Two electrons in a prolate quantum dot

Two electrons in a trap with frequencies 3, 3 and 1 have the relative Hamiltonian H = p² + ¼[9(x² + y²) + z²] + λ/r on ℝ³, in oscillator units, with λ = 6. E₁ ≤ E₂ ≤ … are its singlet levels that are even in z, with angular momentum 2 about that axis.

Bounds, including ρ, are rounded outwards (lower ones down, upper ones up). Gaps come from the printed numbers.

At λ = 0, the levels (i + ½) + 3(j + 1), with i even and j = 2, 4, …, begin with 9.5 at (0, 2), 11.5 at (2, 2), 13.5 at (4, 2), 15.5 at (0, 4), 15.5 at (6, 2) and 17.5 at (2, 4). The tangent 6/r ≥ 9/2.36 − 3r²/2.36³ takes 0.91295 off each squared trap frequency, leaving modes 0.2950 and 2.8438. So E₁ ≥ 12.492 from 3.8136 + 0.5 × 0.2950 + 3 × 2.8438 and E₂ ≥ 13.082 from 3.8136 + 2.5 × 0.2950 + 3 × 2.8438.

Trial functions are rᵏ Y(l, m = 2) exp(−0.425r²), with θ the angle from the z axis and |l| ≤ k ≤ D. H sends rᵏ to [l(l + 1) − k(k + 1)]rᵏ⁻² + λrᵏ⁻¹ + (1.7k + 2.55)rᵏ + (1.5275 − 2 cos²θ)rᵏ⁺², and between l = 2, 4 and 6, cos²θ has diagonal 1/7, 31/77, 5/11 and couplings √(4/147) and √(224/4719).

Levels rise with λ, and if Eₙ₊₁ ≥ ρ, a state with mean η < ρ and variance σ² proves Eₙ ≥ η − σ²/(ρ − η). So start from E₆ ≥ 17.5, and raise λ while the Ritz value of E₅ (D = 28) stays under that.
λ | Ritz values just below η | η − σ²/(ρ − η) | from here on
3.4 | 11.61, 13.02, 14.78, 16.64 | 17.4416 − (3.4×10⁻⁶)/(17.5 − 17.4416) | E₅ ≥ 17.441
5.6 | 12.80, 14.01, 15.60 | 17.3737 − 0.00033/(17.441 − 17.3737) | E₄ ≥ 17.368

At λ = 6, take ρ = 17.368. On the lowest three Ritz vectors, each negative eigenvalue μ of H − ρ against (H − ρ)² gives one of Lehmann's lower bounds ρ + 1/μ, from E₃ down. E₁'s gap is relative to its Coulomb shift 3.50.
D | functions | E₃ | E₂ | E₁ | σ² for E₁ | gap | time
4 | 4 | [13.37, 20.10] | [9.55, 16.14] | ≤ 13.456 | 2.3 | – | 6 ms
6 | 9 | [14.02, 18.41] | [12.69, 14.90] | ≤ 13.153 | 1.1 | – | 10 ms
8 | 16 | [14.38, 16.88] | [13.00, 14.45] | [7.08, 13.05] | 0.45 | 171% | 10 ms
12 | 36 | [14.98, 15.93] | [14.02, 14.21] | [12.986, 12.999] | 0.035 | 0.37% | 20 ms
16 | 64 | [15.62, 15.77] | [14.1817, 14.1882] | [12.99651, 12.99682] | 0.0013 | 0.0089% | 40 ms
24 | 144 | [15.74906, 15.74937] | [14.1872579, 14.1872628] | [12.99676801, 12.99676814] | 5.1×10⁻⁷ | 3.7×10⁻⁶% | 0.11 s
32 | 256 | [15.74935164, 15.74935181] | [14.187262312, 14.187262314] | [12.996768119, 12.996768120] | 9.5×10⁻¹¹ | 2.9×10⁻⁸% | 0.21 s
For E₁ alone, ρ = 13.082 would have served too. E₁'s trial state has weights 0.5194, 0.3339, 0.1139, 0.0268, 0.0050, 0.0008, 0.0001 in l = 2, 4, 6, 8, 10, 12, 14, and under 0.0001 in each other l.